Moment hierarchy for the spin-2 Heisenberg model on a six-coordinated trigonal net, J = (0.4, 1)

Spins 2 sit on an infinite six-coordinated trigonal net. Its 3D cell has three sites (A1 to A3), and A2(−1,0,1) is A2 shifted by (−1,0,1) cells. Each cell's nine bonds form two symmetry classes:
class 1, J₁ = 0.4: A1–A2, A1–A2(−1,0,1), A1–A3(−1,0,0), A1–A3(0,1,0), A2–A3, A2–A3(0,1,−1) (making a connected net)
class 2, J₂ = 1: A1–A1(1,0,0), A2–A2(0,0,1), A3–A3(0,1,0) (making chains)
H = Σ J Sᵢ·Sⱼ counts each bond once, with ħ = 1. Bound the ground-state energy per site, e.

Bounds and proved ranges are rounded outwards (lower ends down, upper ends up), and a tiny safety margin can shift even round values. Gaps and percentages come from the printed numbers.

Let c₁, c₂ be the means of ⟨S·S⟩ over each class. Then e = 0.8 c₁ + c₂. Squares give a first bound. Their four-spin terms cancel by S×S = iS, and an unbonded pair is given its extreme S·S.
Let S be A1's spin, and L₁ the sum over A2, A2(−1,0,1), A3(−1,0,0), A3(0,1,0) and L₂ the sum over A1(1,0,0), A1(−1,0,0). For U = −7.8 S − 0.8 L₁ − 2L₂ + iS×(0.4 L₁ + L₂) and V = 15.6 + S·(0.4 L₁ + L₂),
  0 ≤ U†·U + V² = 608.4 + 30.4 S·L₁ + 73S·L₂ + 1.6 L₁² + 8L₁·L₂ + 10L₂².
On average S·L₁ = 4c₁, S·L₂ = 2c₂, L₁² ≤ 72, L₁·L₂ ≤ 32 and L₂² ≤ 20, so 121.6 c₁ + 146c₂ ≥ −1179.6.
Multiplying by 0.006579 gives e ≥ −7.76059 + R, with the remainder R = −0.000007 c₁ + 0.03947 c₂ (rounded away from zero). Since c₁ ≤ 4 and c₂ ≥ −6, R ≥ −0.23685. So e ≥ −7.9975.

Any state bounds e from above. These repeat a unit along the given cell vectors, perhaps with commuting or disjoint gates on top, so that interval arithmetic can evaluate them on the infinite lattice.
optimized unit | repeated by | e ≤
six unentangled spins | (1,1,0) (1,0,−1) (0,1,−1) | −7.2 + 10⁻⁶
six spins with 18 commuting gates exp(−iθSᶻSᶻ), one a bond, in local axes | (1,1,0) (1,0,−1) (0,1,−1) | −7.5793
three 4-site clusters | (1,1,−2) (1,0,1) (0,1,1) | −7.4305
one 6-site cluster joined by three 2-site gates | (1,1,0) (1,0,−1) (0,1,−1) | −7.5680

The matrix ⟨P†Q⟩ over any list of operators is positive semidefinite in every state. A ground state averaged over symmetries keeps its energy, so entries can be equated under translations and 12 point operations, and many vanish or coincide by spin symmetries and time reversal. Optimizing over the remaining entries, or moments, is a semidefinite program, whose dual certificate is verified in interval arithmetic. The list is centred on A1, with 1 included, and reach is the sum of an operator's sites' distances from the centre, in bonds. For example, with A1, A2, A1(1,0,0) as sites 0 to 2, the matrix's real part, summed over components, includes
P \ Q | S₀ | S₁ | S₂ | iS₀×S₁ | iS₀×S₂
S₀ | 6 | c₁ | c₂ | −c₁ | −c₂
S₁ | c₁ | 6 | ⟨S₁·S₂⟩ | c₁ | 0
S₂ | c₂ | ⟨S₁·S₂⟩ | 6 | 0 | c₂
iS₀×S₁ | −c₁ | c₁ | 0 | 36 − c₁ − ⟨(S₀·S₁)²⟩ | 6⟨S₁·S₂⟩ − Re⟨(S₀·S₁)(S₀·S₂)⟩
iS₀×S₂ | −c₂ | 0 | c₂ | 6⟨S₁·S₂⟩ − Re⟨(S₀·S₁)(S₀·S₂)⟩ | 36 − c₂ − ⟨(S₀·S₂)²⟩

rung | operators added (how many) | moments | e ≥ | relative gap to −7.5793 | uncertified c₁, c₂ | seconds
1 | Sᵢ to reach 1 (7) | 7 | −10.8001 | 42% | −6.00, −6.00 | <0.1
2 | Sᵢ to reach 2 (29) | 40 | −10.8001 | 42% | −6.00, −6.00 | <0.1
3 | Sᵢ·Sⱼ on bonds to reach 3 (36) | 138 | −10.8001 | 42% | −6.00, −6.00 | <0.1
4 | Sᵢ×Sⱼ on bonds to reach 3 (36) | 312 | −7.8262 | 3.3% | −4.12, −4.53 | 0.1
5 | rank-2 SᵢSⱼ on bonds to reach 3 (36) | 312 | −7.8190 | 3.2% | −4.11, −4.53 | 0.1
6 | products of spins two steps apart to reach 2 (111) | 1084 | −7.7046 | 1.7% | −4.03, −4.48 | 0.9
7 | three-spin products to reach 2 (60) | 1163 | −7.7009 | 1.6% | −4.03, −4.48 | 1
8 | Sᵢ to reach 4 (197); Sᵢ·Sⱼ on bonds to reach 5 (138) | 3901 | −7.6655 | 1.1% | −4.01, −4.45 | 22
Rank 2 is the symmetric traceless part of the tensor product, and pairs two steps apart get all three products. Three-spin products live on connected triples, as Sᵢ(Sⱼ·Sₖ) and Sᵢ·(Sⱼ×Sₖ). The levels of a two-arm star require 2c₂ ≥ −10, but rungs 1, 2 and 3 have −12.00, −12.00 and −12.00. Rung 4 has −9.06.

Starting from rung 7's −7.7009, each group of operators is either dropped or extended by one shell, and the extensions' gains were used to choose rung 8:
operators | e ≥ if dropped | next reach (how many) | moments | e ≥ if extended
Sᵢ | −7.8551 | 3 (85) | 1552 | −7.6848
Sᵢ·Sⱼ on bonds | −7.7138 | 5 (138) | 2066 | −7.7001
Sᵢ×Sⱼ on bonds | −7.7495 | 5 (138) | 2963 | −7.6886
rank-2 SᵢSⱼ on bonds | −7.7009 | not run | – | –
products of spins two steps apart | −7.7622 | not run | – | –
three-spin products | −7.7046 | 3 (180) | 2183 | −7.6934
Dropping Sᵢ costs most, 0.1542 or 127% of that rung's gap. Of the extensions that were run, that of Sᵢ gains most, 0.0161 or 13% of that rung's gap. Adding Sᵢ×Sⱼ on bonds gained 2.9739 at first, but only 0.0486 of that is lost by dropping them now.

Rung 8 raises the −7.9975 worked out above to −7.6655, with a separate certificate that isn't printed. So −7.6655 ≤ e ≤ −7.5793, which is 0.3793 to 0.4655 below the unentangled state's −7.2. Quantum Monte Carlo on 1536 sites at temperature 1/20 gives an uncertified −7.6332 ± 0.0023, 37% of the way from the lower bound to the upper. Minimizing and maximizing a mean under rung 7 and e ≤ −7.5793 bounds it too.
symmetry-averaged mean | rung 8, uncertified | best trial state | proved range
c₁ | −4.014 | −4.007 | −4.254 to −3.636
c₂ | −4.454 | −4.374 | −4.670 to −4.176
S·S on A1–A3 (2 steps) | 3.816 | not run | 3.480 to 3.984
S·S on A1–A2(0,1,0) (2 steps) | 3.718 | not run | 3.007 to 3.970
S·S on A1–A1(0,1,0) (3 steps) | −3.738 | not run | −4.196 to −3.035
S·S on A1–A3(0,0,1) (3 steps) | −3.730 | not run | −4.183 to −2.954
S·S on A1–A1(0,1,−1) (4 steps) | 3.713 | not run | not run

At other values of J₁, rung 7 and a state with commuting gates, its repeating unit and angles chosen afresh for each row, give these bounds, beside the rung's uncertified means:
J₁ | e ≥ | e ≤ | relative gap | c₁ | c₂ | S·S on A1–A3
−0.2 | −5.5154 | −5.2442 | 5.2% | 1.84 | −4.78 | −1.90
0 | −4.8787 | −4.5299 | 7.7% | 0.00 | −4.88 | 0.00
0.2 | −6.1317 | −6.0053 | 2.1% | −3.77 | −4.62 | 3.65
0.6 | −9.3364 | −9.2007 | 1.5% | −4.14 | −4.37 | 3.88
0.8 | −11.0036 | −10.8478 | 1.4% | −4.19 | −4.29 | 3.90
1.2 | −14.3854 | −14.1825 | 1.4% | −4.25 | −4.18 | 3.90